The order of the low levels of NeN¹⁵⁺ at R = 0.25 bohr

Two electrons move in the continuum around fixed nuclei: Ne and N are a distance R apart, where R = 0.25. In atomic units Ĥ = h₁ + h₂ + 1/r₁₂, with h = −∇²/2 − 10/r_Ne − 7/r_N. Energies omit the nuclear repulsion, 70/0.25 = 280. The point group is C∞v, of whose rotations about the z axis only multiples of 45° are used to sort the states. Levels are numbered 1¹Σ⁺, 2¹Σ⁺, … in each sector. How much of their order can be proved?

Bounds are rounded outwards (lower ones down, upper ones up). Gaps come from the printed numbers.

The states of h below −11.8 are counted by the eigenvalues above 1 of its Birman–Schwinger kernel. Expanding that in 1300 Sturmians, with a bound on the rest, shows that eigenvalue number 15 is at most 0.915, so there are only 14: 6×σ + 3×π + δ. Gaussian orbitals |i⟩ approximate those, and 3×σ + 2×π more allow for correlation. Bounds on their residuals prove h ≥ Σ eᵢ|i⟩⟨i| − 11.8(1 − P), where P projects on all 21. These are the main ones used below, with their radius about the centre of charge, their mean inverse distance from each kind of centre (which shows where they sit) and their e:

orbital | √⟨r²⟩ | ⟨1/r_Ne⟩ | ⟨1/r_N⟩ | e
1σ | 0.179 | 9.34 | 5.24 | −80.714
2σ | 0.267 | 5.16 | 6.93 | −47.325
1π | 0.382 | 3.32 | 3.09 | −30.748
3σ | 0.523 | 2.93 | 2.31 | −26.106
4σ | 0.70 | 2.03 | 2.31 | −18.255
5σ | 0.61 | 2.15 | 2.19 | −17.152
2π | 0.65 | 1.95 | 1.97 | −16.393
1δ | 0.70 | 1.74 | 1.71 | −15.319
3π | 0.88 | 1.61 | 1.54 | −14.441

Without repulsion a configuration has its bare energy, the sum of its e. A state with an electron outside P is only known to lie above −80.714 − 11.8 = −92.514, a ceiling on every bound from these orbitals. Bazley's projection restores part of the repulsion: by Cauchy–Schwarz, 1/r₁₂ is at least the operator that is (Q r₁₂ Q)⁻¹ on a set Q of configurations and 0 elsewhere, so that replacement lowers every level. Here Q holds all 441 products, and the true Ĥ in the same space gives upper bounds (5.3 s). Each gap is relative to the level's distance below the one-electron ion at −80.711.

level | leading configuration (uncertified) | its bare energy | lower | upper | gap
1¹Σ⁺ | (1σ)² over 99% | −80.714 − 80.714 = −161.428 | −156.009 | −155.498 | 0.68%
1³Σ⁺ | 1σ 2σ over 99% | −80.714 − 47.325 = −128.039 | −124.808 | −124.727 | 0.18%
2¹Σ⁺ | 1σ 2σ over 99% | −80.714 − 47.325 = −128.039 | −123.297 | −122.802 | 1.2%
1³Π | 1σ 1π over 99% | −80.714 − 30.748 = −111.462 | −108.679 | −108.595 | 0.30%
1¹Π | 1σ 1π over 99% | −80.714 − 30.748 = −111.462 | −108.268 | −108.023 | 0.90%
2³Σ⁺ | 1σ 3σ over 99% | −80.714 − 26.106 = −106.820 | −104.598 | −104.557 | 0.17%
3¹Σ⁺ | 1σ 3σ over 99% | −80.714 − 26.106 = −106.820 | −104.282 | −104.119 | 0.70%
3³Σ⁺ | 1σ 4σ over 99% | −80.714 − 18.255 = −98.969 | −97.297 | −97.221 | 0.46%
4¹Σ⁺ | 1σ 4σ over 99% | −80.714 − 18.255 = −98.969 | −97.149 | −96.983 | 1.0%
4³Σ⁺ | 1σ 5σ over 99% | −80.714 − 17.152 = −97.866 | −95.981 | −95.832 | 0.99%
5¹Σ⁺ | 1σ 5σ 99% | −80.714 − 17.152 = −97.866 | −95.940 | −95.760 | 1.2%
2³Π | 1σ 2π over 99% | −80.714 − 16.393 = −97.107 | −95.334 | −95.221 | 0.78%
2¹Π | 1σ 2π over 99% | −80.714 − 16.393 = −97.107 | −95.304 | −95.172 | 0.91%
1³Δ | 1σ 1δ over 99% | −80.714 − 15.319 = −96.033 | −94.542 | −94.297 | 1.8%
1¹Δ | 1σ 1δ over 99% | −80.714 − 15.319 = −96.033 | −94.538 | −94.274 | 1.9%
3³Π | 1σ 3π over 99% | −80.714 − 14.441 = −95.155 | −93.722 | −93.654 | 0.53%
3¹Π | 1σ 3π over 99% | −80.714 − 14.441 = −95.155 | −93.623 | −93.497 | 0.99%

The same calculation puts every other level at −92.514 or above, so exactly 5·1 + 4·2 + 4·3 + 4·6 = 49 states lie lower, counting each level's spin and spatial degeneracy. The proved order is 1¹Σ⁺ < 1³Σ⁺ < 2¹Σ⁺ < 1³Π < 1¹Π < 2³Σ⁺ < 3¹Σ⁺ < 3³Σ⁺ < 4¹Σ⁺ < {4³Σ⁺, 5¹Σ⁺} < {2³Π, 2¹Π} < {1³Δ, 1¹Δ} < 3³Π < 3¹Π, with overlapping enclosures in braces.

Separate Temple–Lehmann bounds with correlated Gaussians narrow 1¹Σ⁺ to [−155.5109449, −155.5108883], 1³Σ⁺ to [−124.731314, −124.730941] and 1³Π to [−108.60359, −108.60158].

Where one configuration makes up at least half of both a triplet and a singlet of the same symmetry, the best of these enclosures test Hund's rule. The means are those of the pure configuration in each spin:

configuration | levels | ⟨r₁₂⟩ | ⟨1/r₁₂⟩ | singlet − triplet | lower level
1σ 2σ | 1³Σ⁺, 2¹Σ⁺ | 0.347, 0.262 | 3.33, 5.33 | [1.433941, 1.929314] | triplet
1σ 1π | 1³Π, 1¹Π | 0.407, 0.369 | 2.90, 3.54 | [0.33358, 0.58059] | triplet
1σ 3σ | 2³Σ⁺, 3¹Σ⁺ | 0.510, 0.500 | 2.29, 2.77 | [0.275, 0.479] | triplet
1σ 4σ | 3³Σ⁺, 4¹Σ⁺ | 0.690, 0.686 | 1.75, 1.98 | [0.072, 0.314] | triplet
1σ 5σ | 4³Σ⁺, 5¹Σ⁺ | 0.591, 0.588 | 2.04, 2.15 | [−0.108, 0.221] | undecided
1σ 2π | 2³Π, 2¹Π | 0.627, 0.626 | 1.90, 1.96 | [−0.083, 0.162] | undecided
1σ 1δ | 1³Δ, 1¹Δ | 0.675, 0.674 | 1.73, 1.76 | [−0.241, 0.268] | undecided
1σ 3π | 3³Π, 3¹Π | 0.840, 0.834 | 1.50, 1.65 | [0.031, 0.225] | triplet